The ²L terms of h⁷ with Coulomb repulsion on a sphere: a test of Hund's first rule by pair counting

Seven electrons occupy the 22 states of one l = 5 shell, without spin–orbit coupling. With n_λ the number of pairs of orbital angular momentum λ,
H = 100 n₀ + 24 n₁ + 26 n₂ + n₃ + 4 n₄ − 11 n₅ − 5 n₆ − 16 n₇ − 5 n₈ − 14 n₉ + 21 n₁₀,
scaled and rounded from Coulomb repulsion on a sphere's surface, less its monopole part. Bound E, the lowest of the 120 ²L terms, and compare it with the term that Hund's rules pick.

Bounds are rounded outwards (lower ones down, upper ones up), the certificate's collected terms down, and the distance to Hund's term up. Gaps and percentages come from the printed numbers.

Hund's term ⁸T occurs once and contains the determinant with m = 5, 4, 3, 2, 1, 0, −1 up. That has n₁ = 9/11, n₃ = 21/11, n₅ = 46/13, n₇ ≈ 5.79 and n₉ ≈ 8.95, so, from the unrounded numbers, E(⁸T) ≈ −235.23.

Minimizing ⟨H⟩ over mean n_λ ≥ 0, under conditions that every state obeys, bounds E from below. Of the 21 pairs, spin 1/2 makes Y = n₁ + n₃ + n₅ + n₇ + n₉ = S(S + 1)/2 + 3·7·5/8 = 27/2 triplets. L = 8 fixes X = 2 n₁ + 6 n₂ + 12 n₃ + 20 n₄ + 30 n₅ + 42 n₆ + 56 n₇ + 72 n₈ + 90 n₉ + 110 n₁₀ at 72 + 7·5·30 = 1122. So E ≥ −253.5, at n₆ = 29/5, n₇ = 27/2 and n₈ = 17/10. The squares of the charge and spin multipoles of rank k ≤ 10 can't be negative: G_k = 7 + 2 Σ R_k n_λ ≥ 0 and G′_k = 21 + 2 (Σ_(λ odd) − 3 Σ_(λ even)) R_k n_λ ≥ 0, with the 6j symbol R_k = 11(−1)^λ{5 5 λ; 5 5 k}. With v particles unpaired (the seniority), the quasi-spin Casimir gives n₀ = (7 − v)(17 − v)/44. The levels divide into 3 with v = 3, 23 with v = 5 and 94 with v = 7, so n₀ ≤ 14/11.

Each step imposes the violated condition that raises the bound most. Bounds come from the unrounded minima.
1. G₂ = 7 + (390 n₀ + 351 n₁ + 277 n₂ + 176 n₃ + 60 n₄ − 55 n₅ − 149 n₆ − 198 n₇ − 174 n₈ − 45 n₉ + 225 n₁₀)/195 is −12.7 there. Imposing G₂ ≥ 0 gives E ≥ −190.3, at n₄ ≈ 2.01, n₅ ≈ 6.06, n₆ ≈ 5.49 and n₉ ≈ 7.44. In its place, G₆ (which was −2.9) would give −247.2 and G′₇ (which was −3.2) would give −248.3.
2. G₄ = 7 + (234 n₀ + 156 n₁ + 36 n₂ − 69 n₃ − 107 n₄ − 60 n₅ + 36 n₆ + 96 n₇ + 36 n₈ − 108 n₉ + 36 n₁₀)/117 is −3.1 there. Imposing G₄ ≥ 0 gives E ≥ −184.1, at n₃ ≈ 2.16, n₅ = 48/13, n₆ = 15/2, n₇ ≈ 0.527 and n₉ ≈ 7.12. In its place, G₅ (which was −3.0) would give −186.5.
3. G₅ = 7 − (156 n₀ + 78 n₁ − 22 n₂ − 72 n₃ − 40 n₄ + 33 n₅ + 59 n₆ − 6 n₇ − 66 n₈ + 45 n₉ − 9 n₁₀)/78 is −2.31 there. Imposing G₅ ≥ 0 gives E ≥ −182.9, at n₃ ≈ 1.47, n₄ ≈ 1.89, n₅ ≈ 2.98, n₆ ≈ 5.61, n₇ ≈ 2.15 and n₉ ≈ 6.90.
Now all 20 hold. For a certificate, subtract the conditions with rounded multipliers, collect terms, and give all 21 pairs the lowest coefficient:
H ≥ H − 8.99 G₂ − 1.85 G₄ − 0.523 G₅ + 9.51 (Y − 27/2) + 0.0437 (X − 1122)
≥ −256.958 + 79.366 n₀ + 15.471 n₁ + 12.775 n₂ + 3.528 n₃ + 3.531 n₄ + 3.526 n₅ + 3.531 n₆ + 3.527 n₇ + 5.156 n₈ + 3.527 n₉ + 14.804 n₁₀
≥ −256.958 + 21·3.526 ≥ −183.0. The unrounded certificate, which isn't printed, proves the stronger −182.9.

The best ²L vector in 1,669 determinants, with n_λ ≈ 0.03, 0.77, 0.40, 1.90, 1.24, 2.47, 2.64, 2.89, 3.15, 5.46, 0.05, gives E ≤ −139.5. Its excess of 43.5 over −183.0 comes from the certificate's terms (multiplier times value in the unrounded state), led by 8.99·1.44 for G₂ (30%), 11.945·0.771 for n₁ (21%), 1.85·3.80 for G₄ (16%), 1.63·3.15 for n₈ (12%) and 9.249·0.398 for n₂ (8%). The linear program (4 ms) leaves a gap of 45% of 95.8, that vector's distance to ⁸T. For O cubic in the fermion operators, O†O + OO† ≥ 0 has no three-body part. These T1 and T2 conditions (0.2 s) raise the bound to −160.1 (gap 22%).
So 75.1 ≤ E − E(⁸T) ≤ 95.8, with the lower bound from the run with T1 and T2, whose own certificate isn't printed. The ²L terms obey Hund's first rule, as is proved from step 1 on.

Lower and upper bounds on the lowest term of each of these types, measured from ⁸T:
term | how many | linear program | + T1, T2 | at most
²G | 94 | 54.6 | 79.1 | 99.7
²H | 108 | 54.1 | 78.3 | 97.8
²I | 114 | 53.6 | 77.3 | 97.3
²K | 119 | 53.0 | 76.3 | 96.0
²L | 120 | 52.3 | 75.1 | 95.8
²M | 115 | 51.5 | 73.9 | 96.0
²N | 109 | 50.6 | 72.6 | 99.8
²O | 101 | 49.9 | 71.2 | 96.2
²Q | 89 | 49.2 | 70.0 | 98.9